Binary alloy on the lattice of corner-sharing octahedra, with V₁, V₂′ and V₃

The infinite lattice of corner-sharing octahedra consists of the integer points (x, y, z) with exactly one odd coordinate, with metric R² = x² + y² + z². Each site has an occupation n = 0 or 1, and H = Σ V nᵢnⱼ, counting each pair once, with couplings labelled by symmetry class. A solute atom has n = 1, and a host atom n = 0.

class | R² | example | pairs per site
1 | 2 | (1,0,0) to (0,1,0) | 4
2′ | 4 | (−1,0,0) to (1,0,0), ends share 4 class-1 neighbours | 1
3 | 6 | (2,1,0) to (0,0,1) | 8

Bound the least energy per site E₀ at each concentration θ from 0 to 1/2, for (V₁, V₂′, V₃) = (12, 1, 4), (3, −1, 1), (10, −6, −1), (3, 1, −1) and (8, 4, −1).

With spatial averages θ = ⟨n⟩ and P = ⟨nᵢnⱼ⟩, the energy per site is E = 4V₁P₁ + V₂′P₂′ + 8V₃P₃. An inequality that holds in every state of a small cluster can be averaged over all the cluster's symmetry images. That makes it a linear constraint on these moments in any configuration, periodic or not. Below, a, b, c, … are the values on a cluster's sites, in order, and brackets give the classes of their pairs. Coexisting domains of two structures attain the chord between their points (θ, E). Kanamori's method proves a chord to be E₀ by writing E minus the chord as a sum of nonnegative terms.

For (12, 1, 4), E = 48P₁ + P₂′ + 32P₃. A search of periodic cells suggests these structures, with moments (θ, P₁, P₂′, P₃):
I: the pure host; (0, 0, 0, 0); E = 0
II: solute atoms only at (0,0,1), with periods (2,2,0), (2,0,2), (0,2,2) (6-site cell, space group I4/mmm); (1/6, 0, 0, 0); E = 0
III: solute atoms only where y ≡ 1 mod 2 (3-site cell, space group P4/mmm); (1/3, 0, 1/3, 0); E = 1/3
IV: solute atoms only at (0,1,0), (0,0,1), (0,0,3), with periods (2,2,0), (2,0,2), (0,2,2) (6-site cell, space group Fmmm); (1/2, 1/6, 1/3, 1/6); E = 41/3

Chord I–II is exact, as E = 48P₁ + P₂′ + 32P₃ ≥ 0.
On the regular octahedron a (0,0,−1), b (0,−1,0), c (−1,0,0), d (1,0,0), e (0,1,0), f (0,0,1) [ab, ac, ad, ae, bc, bd, bf, ce, cf, de, df, ef in class 1; af, be, cd in 2′], the integer N = a+b+c+d+e+f has ⟨N⟩ = 6θ and ⟨N²⟩ = 6θ + 24P₁ + 6P₂′, so (N−1)(N−2) ≥ 0 gives L₁ = 1 − 6θ + 12P₁ + 3P₂′ ≥ 0.
Chord II–III is exact, as E − (2θ − 1/3) = (1/3)L₁ + 44P₁ + 32P₃ ≥ 0.
On the equilateral triangle a (1,2,0), b (0,0,1), c (2,1,2) [all pairs in class 3], (a+b+c−1)(a+b+c−2) ≥ 0 gives L₂ = 1 − 3θ + 3P₃ ≥ 0.
On (1,0,0), (0,1,0), (0,0,1) [all pairs in class 1], (a+b+c−1)(a+b+c−2) ≥ 0 gives L₃ = 1 − 3θ + 3P₁ ≥ 0.
On the sites of L₁, N = a+b+c+d+e+f has ⟨N⟩ = 6θ and ⟨N²⟩ = 6θ + 24P₁ + 6P₂′, so (N−2)(N−3) ≥ 0 gives L₄ = 1 − 4θ + 4P₁ + P₂′ ≥ 0.
Chord III–IV is exact, as E − (80θ − 79/3) = (32/3)L₂ + (44/3)L₃ + L₄ ≥ 0.

The formation energies E − 81θ are −27/2 (II), −80/3 (III) and −161/6 (IV). A linear program at fixed θ also bounds E₀, starting from the range that the one-site moment leaves each term alone (Fréchet's inequalities). The table gives its bound at the θ of II, III and IV as larger clusters are admitted, and the worst gap there, relative to the 26/3 by which III beats a random arrangement with the same θ, which has E = 9.

θ | 1/6 | 1/3 | 1/2 | gap
each term alone (Fréchet) | 0 | 0 | 0 | 158%
plus L on ≤ 3 sites | 0 | 0 | 40/3 | 3.8%
plus L on ≤ 6 sites | 0 | 1/3 | 41/3 | 0

For (3, −1, 1), E = 12P₁ − P₂′ + 8P₃. The candidates are:
I: θ = 0, E = 0
III: θ = 1/3, E = −1/3
V: host atoms only where z ≡ 1 mod 2 (3-site cell, space group P4/mmm); (2/3, 1/3, 2/3, 1/3); E = 6

On (−1,0,0), (1,0,0) [in class 2′], L₅ = ⟨b(1−a)⟩ = θ − P₂′ ≥ 0.
Chord I–III is exact, as E + θ = L₅ + 12P₁ + 8P₃ ≥ 0.
Chord III–V is exact, as E − (19θ − 20/3) = (8/3)L₂ + 4L₃ + L₅ ≥ 0.

For (10, −6, −1), E = 40P₁ − 6P₂′ − 8P₃. The candidates are:
I: θ = 0, E = 0
VI: solute atoms only where 2x + z ≡ 0 mod 4 (6-site cell, space group P4₂/mmc); (1/3, 0, 1/3, 1/6); E = −10/3
VII: host atoms only where 2x + z ≡ 0 mod 4 (6-site cell, space group P4₂/mmc); (2/3, 1/3, 2/3, 1/2); E = 16/3

On (2,1,0), (1,2,0), (0,0,1) [ab in 1; ac, bc in 3], (a+b−c)(a+b−c−1) ≥ 0 gives L₆ = θ + P₁ − 2P₃ ≥ 0.
Chord I–VI is exact, as E + 10θ = 6L₅ + 4L₆ + 36P₁ ≥ 0.
Chord VI–VII is exact, as E − (26θ − 12) = 12L₃ + 6L₅ + 4L₆ ≥ 0.
At θ = 1/3 the linear program's bound, with Fréchet's inequalities always kept, drops from −10/3 to −14/3 without L₆. No other single L matters there.

For (3, 1, −1), E = 12P₁ + P₂′ − 8P₃. The candidates are:
I: θ = 0, E = 0
VIII: solute atoms only at (0,0,−1), (2,1,0), (0,3,0), (0,0,1), (1,2,2), (3,2,2), with periods (4,0,0), (2,4,0), (2,0,4) (24-site cell, space group I4/mcm); (1/4, 0, 1/6, 1/8); E = −5/6
VI: θ = 1/3, E = −1
IX: solute atoms only where 2x + z ≡ 0, 3 mod 4 (6-site cell, space group P-4m2); (1/2, 1/6, 1/3, 1/3); E = −1/3

On a (0,0,−1), b (2,0,−1), c (0,−1,0), d (2,−1,0), e (−1,0,0), f (1,0,0), g (0,1,0), k (2,1,0), l (1,2,0), m (0,0,1), o (2,0,1), p (1,0,2), add these lines, whose means follow the arrows:
  4(l + p) + 2(k + o) + g + m → 14θ
  3(kl + op) + 2(ac + ae + ce + gl + mp) + af + ag + bf + cf + cm + df + eg + em + fg + fk + fm + fo → 28P₁
  2(am + cg) + bo + dk → 6P₂′
  −(bg + dm) − 2(ak + bl + co + dp) − 3(al + cp + go + km + kp + lo) − 4(gp + lm) → −36P₃
  ab + cd + gk + mo − 2(fl + fp) → 0, in a further class 2, with R² = 4
  bm + dg − (el + ep) → 0, in a further class 4, with R² = 8
  bp + dl − (ek + eo) → 0, in a further class 5, with R² = 10
Over 2¹² states the least sum is 0, so L₇ = 7θ + 14P₁ + 3P₂′ − 18P₃ ≥ 0.
Chord I–VIII is exact, as E + (10/3)θ = L₆ + (1/3)L₇ + (19/3)P₁ ≥ 0.
Chord VIII–VI is exact, as E − (−2θ − 1/3) = (1/3)L₁ + 4L₆ + 4P₁ ≥ 0.
Chord VI–IX is exact, as E − (4θ − 7/3) = (4/3)L₃ + L₄ + 4L₆ ≥ 0.
The formation energies E − 5θ are −25/12 (VIII), −8/3 (VI) and −17/6 (IX). At θ = 1/2 the linear program's bound drops from −1/3 to −1/2 without L₃, −11/18 without L₄ and −41/54 without L₆. No other single L matters there.

For (8, 4, −1), E = 32P₁ + 4P₂′ − 8P₃. The candidates are:
I: θ = 0, E = 0
X: solute atoms only where 5x − 3y + z ≡ 1 mod 12 (18-site cell, space group C2/m); (1/6, 0, 0, 1/18); E = −4/9
VIII: θ = 1/4, E = −1/3
VI: θ = 1/3, E = 0
IX: θ = 1/2, E = 4

On a (0,0,−1), b (2,0,−1), c (0,2,−1), d (0,−1,0), e (2,−1,0), f (−1,0,0), g (1,0,0), k (0,1,0), l (2,1,0), m (−1,2,0), o (1,2,0), p (0,0,1), r (2,0,1), s (0,2,1), t (0,−1,2), u (−1,0,2), v (1,0,2), w (0,1,2), add:
  5(b + c + e + m + t + u) + 4(l + o + r + s + v + w) → 54θ
  5(ad + af + df) + 4(ag + ak + dg + dp + fk + fp) + 3(gk + gp + kp) + 2(bl + co + er + gl + gr + ko + ks + ms + pv + pw + tv + uw) + be + cm + lo + rv + sw + tu → 78P₁
  10(ap + dk + fg) + 5(br + cs + el + mo + tw + uv) → 60P₂′
  −3(ls + lv + or + ow + rw + sv) − 4(al + ao + dr + dv + fs + fw + gs + gw + kr + kv + lp + op) − 5(ae + am + bd + bk + bo + cf + cg + cl + du + ep + ev + ft + gt + ku + mp + mw + rt + su) → −156P₃
  2(lw + ov + rs) − 2(bc + et + mu) → 0, in a further class 4′, with R² = 8
  av + aw + do + ds + fl + fr − (at + au + bf + cd + dm + ef) → 0, in class 5
Over 2¹⁸ states the least sum is 0, so L₈ = 9θ + 13P₁ + 10P₂′ − 26P₃ ≥ 0.
Chord I–X is not proved: E − (−(8/3)θ − 2/117) = (2/117)L₁ + (4/13)L₈ + (1084/39)P₁ + (34/39)P₂′ ≥ 0 falls 2/117 short, at moments (1/6, 0, 0, 3/52) for which no structure was found.
On the sites of L₇, add:
  2(k + l + o + p) + g + m → 10θ
  3(kl + op) + 2(ac + ae + ag + ce + cm + eg + em) + af + bf + cf + df + fg + fk + fm + fo + gl + gm + mp → 31P₁
  2(am + cg) + bo + dk → 6P₂′
  −(bg + bl + dm + dp) − 2(ak + al + co + cp + kp + lo) − 3(go + gp + km + lm) → −28P₃
  ab + cd − (fl + fp) → 0, in class 2
  bm + dg − (el + ep) → 0, in class 4
  bp + dl − (ek + eo) → 0, in class 5
Over 2¹² states the least sum is 0, so L₉ = 10θ + 31P₁ + 6P₂′ − 28P₃ ≥ 0.
On a (1,0,−2), b (0,0,−1), c (2,0,−1), d (1,−2,0), e (0,−1,0), f (2,−1,0), g (−1,0,0), k (1,0,0), l (0,1,0), m (2,1,0), o (1,2,0), p (0,0,1), r (2,0,1), s (1,0,2), add:
  5(c + f + m + r) + 2(a + d + o + s) → 28θ
  4(ab + bg + de + eg + gl + gp + lo + ps) + 2(ac + be + bk + bl + ck + df + ek + ep + fk + kl + km + kp + kr + lp + mo + rs) → 64P₁
  7(bp + el) + 3(cr + fm) → 20P₂′
  −2(ae + al + bd + bo + dp + es + ls + op) − 3(af + am + cd + co + dr + fs + ms + or) − 5(bf + bm + ce + cl + er + fp + lr + mp) → −80P₃
  bc + ef + lm + pr − (ak + dk + ko + ks) → 0, in class 2
  br + cp + em + fl − (ag + dg + go + gs) → 0, in class 4
  ap + bs + dl + eo − (cg + fg + gm + gr) → 0, in class 5
Over 2¹⁴ states the least sum is 0, so L₁₀ = 7θ + 16P₁ + 5P₂′ − 20P₃ ≥ 0.
Chord X–VIII is not proved: E − ((4/3)θ − 56/81) = (56/81)L₁ + (2/27)L₉ + (8/27)L₁₀ + (50/3)P₁ ≥ 0 falls 2/81 short, at moments (5/27, 0, 1/27, 2/27) for which no structure was found.
Chord VIII–VI is exact, as E − (4θ − 4/3) = (4/3)L₁ + 4L₆ + 12P₁ ≥ 0.
Chord VI–IX is exact, as E − (24θ − 8) = 4L₃ + 4L₄ + 4L₆ ≥ 0.
The formation energies E − 28θ are −46/9 (X), −22/3 (VIII), −28/3 (VI) and −10 (IX). At θ = 1/3 the linear program's bound drops from 0 to −4/27 without L₆. No other single L matters there.

The searches whose results were kept took 2 s.